Classical Heisenberg spins on the triangular lattice, with J₁, J₂, J₃ and J₆

The infinite triangular lattice consists of the integer points (x, y), with metric R² = x² + xy + y². Each site has a classical unit vector S in three dimensions, and H = Σ J Sᵢ·Sⱼ, counting each pair once, with couplings labelled by symmetry class.

class | R² | example | pairs per site
1 | 1 | (0,0) to (1,0) | 3
2 | 3 | (0,0) to (1,1) | 3
3 | 4 | (0,0) to (2,0) | 3
6 | 12 | (0,0) to (2,2) | 3

Bound the ground-state energy per site, E₀, for (J₁, J₂, J₃, J₆) = (5, 2, 1, −1), (12, 4, 1, 1), (6, 2, 1, 1) and (12, 3, −1, 2).

Decimal bounds are rounded outwards (lower ones down, upper ones up). The field that saturates the spins is rounded up, and gaps come from the printed bounds.

The Luttinger–Tisza method relaxes |S| = 1 on every site to ⟨|S|²⟩ = 1 on average. The energy is then a quadratic form in Fourier modes, so E₀ ≥ min λ(k), where λ is Λ = ½ Σ J e^(ik·r), summed over the separations r. Here k·r = ux + vy.
Λ = J₁(cos u + cos(u−v) + cos v) + J₂(cos(2u−v) + cos(u+v) + cos(u−2v)) + J₃(cos 2u + cos(2u−2v) + cos 2v) + J₆(cos(4u−2v) + cos(2u+2v) + cos(2u−4v))

Symmetric points of the zone give:
k₁ = (0°, 0°): 3J₁ + 3J₂ + 3J₃ + 3J₆
k₂ = (180°, 0°): 3J₃ + 3J₆ − J₁ − J₂
k₃ = (−120°, 120°): (6J₂ + 6J₆ − 3J₁ − 3J₃)/2

For (5, 2, 1, −1), in terms of each class's mean C = ⟨Sᵢ·Sⱼ⟩, the energy per site is E = 15C₁ + 6C₂ + 3C₃ − 3C₆ ≥ −27. A squared sum of the spins a, b, c, … of a cluster is never negative, and averaging it over the cluster's symmetry images constrains these means. Brackets give the classes of its pairs. Elaborate squares can do better than simple ones, but are listed only where they match the best bound from λ.
On the 6-site cluster a (1,−1), b (0,0), c (1,0), d (2,0), e (0,1), f (1,1) [ab, ac, bc, be, cd, ce, cf, df, ef in class 1; ad, ae, bf, de in 2; af, bd in 3], ⟨|a + b + c + d + e + f|²⟩ = 6 + 18C₁ + 8C₂ + 4C₃, so L₁ = 3 + 9C₁ + 4C₂ + 2C₃ ≥ 0.
On the 5-site cluster a (0,0), b (1,0), c (2,0), d (0,1), e (1,1) [ab, ad, bc, bd, be, ce, de in 1; ae, cd in 2; ac in 3], L₂ = ⟨|a + b + c + d + e|²⟩ = 5 + 14C₁ + 4C₂ + 2C₃ ≥ 0. So E + 81/10 = (6/5)L₁ + (3/10)L₂ + 3(1 − C₆) ≥ 0.
In floating point, λ = 21, −7, −6 at the symmetric points. The least found is −7, at k₂. A grid of N steps along each reciprocal period misses at most B(2π/N)²/8, where B sums bounds on Λ's second derivatives in those phases. With B = 108, the grids N = 8, 64, 8192 (refined only where needed, in interval arithmetic) each have the least λ = −7, and so prove E₀ ≥ −15.4, −7.14, −7.0001.
Collinear spins at azimuth k·r on the site at r, with k = (180°, 0°), all at polar angle 90° (as whenever none is given), have C = (−1/3, −1/3, 1, 1) and E = −7. So −7.0001 ≤ E₀ ≤ −7. Relative to the size of the upper bound, the gaps were 286% (bonds), 16% (squares) and 0.0014% (Luttinger–Tisza, all from the grid and rounding). The lower bound used only ⟨|S|²⟩ = 1, so it holds for every mode. The uniform mode has eigenvalue 21, so at magnetization M, E ≥ −7.0001 + 28.0001M², and a field h ≥ 56.01, which adds −hM, saturates the spins.

For (12, 4, 1, 1), E = 36C₁ + 12C₂ + 3C₃ + 3C₆ ≥ −54.
On the centred triangle a (2,−2), b (−2,0), c (0,0), d (0,2) [ac, bc, cd in 3; ab, ad, bd in 6], ⟨|a + b − c + d|²⟩ = 4 − 6C₃ + 6C₆, so L₃ = 2 − 3C₃ + 3C₆ ≥ 0.
On the centred hexagon a (1,0), b (2,0), c (0,1), d (1,1), e (2,1), f (0,2), g (1,2) [ab, ac, ad, bd, be, cd, cf, de, df, dg, eg, fg in 1; ae, af, bc, bg, cg, ef in 2; ag, bf, ce in 3], ⟨|a + b + c + 2d + e + f + g|²⟩ = 10 + 36C₁ + 12C₂ + 6C₃, so L₄ = 5 + 18C₁ + 6C₂ + 3C₃ ≥ 0. So E + 12 = L₃ + 2L₄ ≥ 0.
Here λ = 54, −10, −9/2 at the symmetric points. The least found is −12, at k = (180°, 45°).
Coplanar spins with k = (180°, 45°) have C = (−1/3, 0, 1/3, −1/3) and E = −12. So E₀ = −12. The gaps were 350% (bonds) and 0 (squares).

For (6, 2, 1, 1), E = 18C₁ + 6C₂ + 3C₃ + 3C₆ ≥ −30.
On (2,−2), (−2,0), (0,2) [all pairs in class 6], ⟨|a + b + c|²⟩ = 3 + 6C₆, so L₅ = 1 + 2C₆ ≥ 0. So E + 13/2 = L₄ + (3/2)L₅ ≥ 0.
Here λ = 30, −2, −3/2 at the symmetric points. A numerical search suggests the line k = (180°, q). Along it, with t = cos 2q, λ = 2t² + 2t − 6, which is least at t = −1/2, where it is −13/2. The least found is −13/2, at k = (180°, 60°).
Coplanar spins with k = (180°, 60°) have C = (−1/3, 1/6, 0, −1/2) and E = −13/2. So E₀ = −13/2. The gaps were 362% (bonds) and 0 (squares).

For (12, 3, −1, 2), E = 36C₁ + 9C₂ − 3C₃ + 6C₆ ≥ −54.
On the rhombus a (0,0), b (1,0), c (0,1), d (1,1) [ab, ac, bc, bd, cd in 1; ad in 2], ⟨|a + b + c + d|²⟩ = 4 + 10C₁ + 2C₂, so L₆ = 2 + 5C₁ + C₂ ≥ 0. So E + 133/8 = (7/4)L₃ + (3/4)L₄ + (3/8)L₅ + (9/2)L₆ ≥ 0.
Here λ = 48, −12, −3/2 at the symmetric points. The least found is −15.2510, at k = (192.8°, 45.9°). With B = 196, the grids N = 8, 64, 8192 have the least λ = −15, −15.2476, −15.25098, and so prove E₀ ≥ −30.2, −15.49, −15.2510.
Coplanar spins with k = (−167.2°, 45.9°) have C = (−0.372318, 0.075854, 0.424656, −0.209371) and E ≤ −15.2509. So −15.2510 ≤ E₀ ≤ −15.2509. The gaps were 254% (bonds), 9.0% (squares) and 0.00066% (Luttinger–Tisza, all from the grid and rounding).